Quantum Max Cut on a graph with 7 vertices and 12 edges

On 7 qubits, hᵢⱼ = (1 − SWAPᵢⱼ)/2 projects on a singlet. Bound the top eigenvalue λ of Σ hᵢⱼ over the 12 edges 1–2, 1–7, 2–3, 2–5, 2–7, 3–4, 3–5, 4–5, 4–6, 5–6, 5–7, 6–7.

Bounds are rounded outwards (lower ones down, upper ones up). Percentages come from the printed bounds, and the share of λ that the matching achieves is rounded down.

Any state's score bounds λ from below. A maximum cut, {1,3,5,6} | {2,4,7}, misses 2–7, 3–5, 5–6, and scores 9/2 as a product state. Singlets on the matching 1–2, 3–5, 4–6 leave 1/4 on the other edges, and score 3 + 9/4 = 5.25.

From above, a star of d edges has Σh ≤ (d+1)/2, so the positive parts of 2⟨h⟩ − 1 form a fractional matching. Its dual, yᵢ + yⱼ ≥ 1 with y = 1/2 on every vertex, gives λ ≤ (12 + 3.5)/2 = 7.75.

Squares of Hermitian operators are nonnegative, and expand by h² = h and {hᵢⱼ, hᵢₖ} = (hᵢⱼ + hᵢₖ − hⱼₖ)/2. Images are under (2 7)(3 6).
  (4 − 2(h₁₂ + h₂₃ + h₂₅) − h₂₇)² = 16 − 7(h₁₂ + h₂₃ + h₂₅) − 4h₂₇ − 2(h₁₃ + h₁₅ + h₃₅) − (h₁₇ + h₃₇ + h₅₇), weight 3, 2 images
  (5 − 2(h₁₂ + h₂₅) − 3h₂₃ − h₂₇)² = 25 − 10(h₁₂ + h₂₅) − 13.5h₂₃ − 5.5h₂₇ − 3(h₁₃ + h₃₅) − 2h₁₅ − (h₁₇ + h₅₇) − 1.5h₃₇, weight 1, 2 images
  (2 − (h₃₄ + h₄₅ + h₄₆))² = 4 − 2(h₃₄ + h₄₅ + h₄₆) − 0.5(h₃₅ + h₃₆ + h₅₆), weight 53
  (3 − 2(h₁₂ + h₁₇ + h₂₇))² = 9 − 6(h₁₂ + h₁₇ + h₂₇), weight 12
  (3 − 2(h₂₃ + h₂₅ + h₃₅))² = 9 − 6(h₂₃ + h₂₅ + h₃₅), weight 12, 2 images
The weighted sum is ≥ 0, with constant 2×3×16 + 2×25 + 53×4 + 12×9 + 2×12×9 = 682. Dropping non-edges, each coefficient of −h should reach 107:
  1–2, 1–7: 3×7 + 3×1 + 10 + 1 + 12×6 = 107
  2–3, 6–7: 3×7 + 13.5 + 12×6 = 106.5, short by 0.5 each
  2–5, 5–7: 3×7 + 3×1 + 10 + 1 + 12×6 = 107
  2–7: 2×3×4 + 2×5.5 + 12×6 = 107
  3–4, 4–6: 53×2 = 106, short by 1 each
  3–5, 5–6: 3×2 + 3 + 53×0.5 + 12×6 = 107.5
  4–5: 53×2 = 106, short by 1
Since h ≤ 1, λ ≤ (682 + 4)/107 < 6.4113.

Diagonalization certifies 6.02945 ≤ λ ≤ 6.02946. Measured from the lower end, the stars are 29% off and these squares 6.3%. At level k of a hierarchy, a semidefinite program finds the best sum of squares of degree-k polynomials in Paulis or swaps:
  Pauli level 1 (13 moments): λ ≤ 7.5890, 26% off
  swap level 1 (70 moments): λ ≤ 6.1443, 1.9% off
  Pauli level 2 (70 moments): λ ≤ 6.0773, 0.79% off
  swap level 2 (127 moments, 0.8 s): λ ≤ 6.02946, <0.001% off

Uncertified ⟨h⟩ at swap level 1 (in brackets, the top eigenstate), for one edge of each symmetry class: 0.66 (0.64) on 1–2, 0.60 (0.64) on 2–3, 0.59 (0.64) on 2–5, 0.12 (0.11) on 2–7, 0.67 (0.62) on 3–4, 0.23 (0.10) on 3–5, 0.51 (0.64) on 4–5. The relaxation puts 7.638 on the 21 pairs within {1…7}, where a total spin ≥ 1/2 allows (7 − 1)(7 + 3)/8 = 7.5. That constraint alone gives 6.1003, closing 38% of the gap.

Total spin 7/2 scores 0. For each lower total spin S, the top eigenvalue, and its bound from swap level 1 with ⟨hS²⟩ = S(S+1)⟨h⟩ imposed:
  S = 5/2, irrep [6,1], dimension 7 − 1 = 6: x/2 ≈ 3.077, where x⁴ − 16x³ + 90x² − 206x + 154 = 0; bound 3.078
  S = 3/2, irrep [5,2], dimension 21 − 7 = 14: 4.808; bound 4.931
  S = 1/2, irrep [4,3], dimension 35 − 21 = 14: 6.029; bound 6.093
Only S = 1/2 has a bound reaching λ.

By the printed squares alone, the matching achieves 5.25/6.4113 ≥ 81.8% of λ.